Stark shift of (dichloromethyl)silane at 50 kV/cm

Treat (dichloromethyl)silane (SMILES [SiH3]C(Cl)Cl) as a rigid rotor with principal axes a, b and c, ignoring nuclear spin. Its calculated dipole (B3LYP/def2-SVPD) is 1.45 D along the b axis and 0.92 D along the c axis. With no angular momentum about the field, a state is a function of the field's direction n = (x, y, z) in the frame (a, b, c). In GHz, with its rounded rotational constants, a coupling of 0.5034 per D·kV/cm and L = −i n×∇ on the unit sphere,

H = 3.052 L_x² + 3.002 L_y² + 1.601 L_z² − 36.5y − 23.2z.

Bound its lowest eigenvalue E, and how well 50 kV/cm orients the dipole. All claims are about this model, not about experiment.

Bounds, including derived ones and any figure marked "at least", are rounded outwards (lower ones down, upper ones up), and the field term's minimum is rounded down. Gaps and percentages come from the printed bounds.

The field term alone gives E ≥ −43.2492. To use the kinetic energy, take Barta's bound E ≥ min Hψ/ψ with ψ = exp(k·n). The linear part of this local energy is (4.653k_y − 36.5)y + (6.054k_z − 23.2)z, when k_x = 0, and the rest is −3.052(n×k)_x² − 3.002(n×k)_y² − 1.601(n×k)_z². Cancelling the linear part, with k ≈ (0, 7.84, 3.83), proves E ≥ −233, worse than before. The better choice k = (0, 2.11, 1.24) has

Hψ/ψ ≈ −26.682y − 15.693z − 11.744x² − 4.693y² + 15.971yz − 13.588z².

Add 18.3(x² + y² + z² − 1), which is zero, and complete the squares:

6.556x² + 13.61(y + 0.5868z − 0.9804)² + 0.02614(z − 0.668)² − 31.392.

Done in exact fractions, this gives E ≥ −31.40.

From above, k = (0, 2.54, 1.5) has |⟨n⟩| = coth 2|k| − 1/(2|k|) = 0.8305147, with |k| = 2.949847, and energy (0.8305147/2.949847)(2.3265·2.54² + 3.027·1.5² − 36.5·2.54 − 23.2·1.5). Hence E ≤ −29.756.

For a convergent ladder, keep the spherical harmonics up to J, and within the rest replace the field term by its minimum, about −43.2492. That lowers H and leaves only shell J + 1 coupled; higher shells lie above 1.601(J + 2)(J + 3) − 43.2492. At J = 0 the coupled levels solve E = −36.5²/[3(−38.60 − E)] − 23.2²/[3(−37.20 − E)], the rest of shell 1 lies at −38.65, and the bound is the least of all these.

J | lower | Ritz (upper) | gap/|E| | time
0 | −51 | 0 | 171% | 5 ms
1 | −44 | −22 | 74% | 9 ms
2 | −34.2 | −28.4 | 19% | 6 ms
3 | −30.13 | −29.65 | 1.6% | 6 ms
4 | −29.842 | −29.818 | 0.080% | 7 ms
5 | −29.83132 | −29.83046 | 0.0029% | 10 ms
6 | −29.831020 | −29.830999 | 7.0×10⁻⁵% | 10 ms
7 | −29.831014 | −29.831013 | 3.4×10⁻⁶% | 20 ms

So the exponentials miss E by 5.3% from below and 0.25% from above, and the ladder passes them at J = 3 and J = 4. Second-order perturbation theory, −(36.5²/4.653 + 23.2²/6.054)/3 = −125.1, is too low by at least 95. Harmonic libration about the field, with quanta 13.17 and 16.25, gives half their sum less 43.2492, or −28.54, too high by at least 1.2. Taken alone, the dipole along b gives [−24.730, −24.729] and the dipole along c gives [−12.925, −12.924]; their sum is too low by at least 7.8.

E is concave in the field, and its slope against the relative field is −√(36.5² + 23.2²)⟨cos⟩, for the angle between dipole and field. At 49.5 and 50.5 kV/cm it is at least −29.4724 and −30.19001, against at most −29.83101 midway. So (−29.4724 + 29.83101)/0.01 ≤ √(36.5² + 23.2²)⟨cos⟩ ≤ (−29.83101 + 30.19001)/0.01, and for (dichloromethyl)silane ⟨cos⟩ lies in [0.82917, 0.83008]. The last Ritz state has ⟨n⟩ = (0, 0.72, 0.414), uncertified, for a dipole along (0, 0.844, 0.536). The next eigenvalue of this H, 4.603 above E without a field, lies in [−16.50050, −16.50048] by the last row's matrices, which is 13.3305 to 13.3306 above it.

Gaps and ratios use the printed bounds unless stated. Intermediate decimals and uncertified values are each rounded from full precision. The comparisons with E use the table's best bounds, which are tighter than the worked exponentials'.